Seven quantum particles joined as a network of 8 bonds: bounds from springs

Seven distinguishable particles of mass 1 move in the one-dimensional continuum at zero total momentum. They are bonded along 12, 15, 25, 35, 45, 46, 47, 67, and H = Σpᵢ²/2mᵢ + Σ_bonds v(r), with ħ = 1. Bound the ground-state energy E for v = ln r and v = r³.

Bounds are rounded outwards (lower ones down, upper ones up), and the constants in their formulas in the safe direction. Percentages come from the printed numbers.

If the kinetic energy is at least Σap², with each p conjugate to its bond, then E is at least the sum of the lowest levels e(a) of ap² + v. The naive split divides each particle's 1/2m equally among its bonds. Any springs kr²/2 on the bonds give a split that wastes nothing: if their ground state has ⟨r²⟩ = (1/2)D on a bond, then a = kD²/2 and p = Σₗ⟨rₗ·r⟩pₗ/⟨r²⟩ (optimized Hall–Post). In the tables D, a and e are rounded down in turn, and sums count each bond of a row. For k = 1 the normal modes' z = ω² solve (z − 1)(z − 3)²(z³ − 9z² + 21z − 7) = 0, and are 0.398, 1, 3, 3, 3.34, 5.26, so Σω = ΣD ≈ 9.22.
bonds | naive a | D | a
12 | 1/4 + 1/4 = 1/2 | 1.154700 | 0.666666
15, 25 | 1/4 + 1/8 = 3/8 | 1.093537 | 0.597911
35 | 1/2 + 1/8 = 5/8 | 1.304862 | 0.851332
45 | 1/6 + 1/8 = 7/24 | 1.186281 | 0.703631
46, 47 | 1/6 + 1/4 = 5/12 | 1.114501 | 0.621056
67 | 1/4 + 1/4 = 1/2 | 1.154700 | 0.666666

For v = ln r, scaling gives e(a) ≥ −0.529838 + (ln a)/2. The best springs obey k ∝ 1/D, solved by iteration (0.06 s) and rounded.
bond | naive e | e at k = 1 | tuned k | D | a | e
12 | −0.8765 | −0.73258 | 0.94 | 1.17851 | 0.65277 | −0.74311
15 (×2) | −1.0203 | −0.78700 | 1 | 1.10604 | 0.61166 | −0.77563
35 | −0.7649 | −0.61032 | 0.73 | 1.51217 | 0.83463 | −0.62023
45 | −1.1460 | −0.70559 | 0.88 | 1.25793 | 0.69625 | −0.71087
46 (×2) | −0.9676 | −0.76801 | 0.97 | 1.13818 | 0.62829 | −0.76222
67 | −0.8765 | −0.73258 | 0.93 | 1.18887 | 0.65723 | −0.73970
Summing over bonds gives E ≥ −7.6397 (naive), −5.89109 (k = 1) and −5.88961 (tuned k). Parabolas α + 3.27 kr²/2 that touch v lie above it, so envelope theory gives Σα + (1/2)Σω ≤ −8.4202 + 4.4223 × √3.27, and E ≤ −0.4232. A Gaussian with variances sD has ⟨H⟩ ≤ 1.1056/s + 4 ln s − 4.3610, so E ≤ −5.5046 at s = 0.276. Write it as exp(−ρ²/4s). Any function of this hyperradius ρ sees at most −0.73707∇² + 8 ln ρ − 10.824 in 6 dimensions, the operator that reproduces those terms, so E ≤ −5.6070.
Thus −5.88961 ≤ E ≤ −5.6070. Relative to ⟨T⟩ = 4, the three splits fall short by 51%, 7.1% and 7.1%, and the envelope misses by 130%. Tuning the springs closes under 1% of the gap left at k = 1.

For v = r³, scaling gives e(a) ≥ 1.02294 a^(3/5). The best springs obey k ∝ √D, solved by iteration (0.04 s) and rounded.
bond | naive e | e at k = 1 | tuned k | D | a | e
12 | 0.6748 | 0.80203 | 0.95 | 1.188876 | 0.671377 | 0.80543
15 (×2) | 0.5678 | 0.75133 | 0.93 | 1.130131 | 0.593896 | 0.74830
35 | 0.7715 | 0.92877 | 1 | 1.307721 | 0.855067 | 0.93121
45 | 0.4884 | 0.82843 | 0.96 | 1.212183 | 0.705306 | 0.82961
46 (×2) | 0.6049 | 0.76864 | 0.94 | 1.147918 | 0.619326 | 0.76736
67 | 0.6748 | 0.80203 | 0.95 | 1.186781 | 0.669013 | 0.80373
Summing over bonds gives E ≥ 4.9549 (naive), 6.40120 (k = 1) and 6.40130 (tuned k). Parabolas α + 2.03 kr²/2 that touch v lie below it, so envelope theory gives Σα + (1/2)Σω ≥ −1.0642 + 4.4942 × √2.03, and E ≥ 5.3390. A Gaussian with variances sD has ⟨H⟩ ≤ 1.1236/s + 16.408 s^(3/2), so E ≤ 6.4369 at s = 0.291. Functions of its hyperradius see at most −0.74907∇² + 0.99747 ρ³ in 6 dimensions, so E ≤ 6.4235.
Thus 6.40130 ≤ E ≤ 6.4235. Relative to the best upper bound, the three splits fall short by 23%, 0.35% and 0.35%, and the envelope misses by 17%. Tuning the springs closes under 1% of the gap left at k = 1.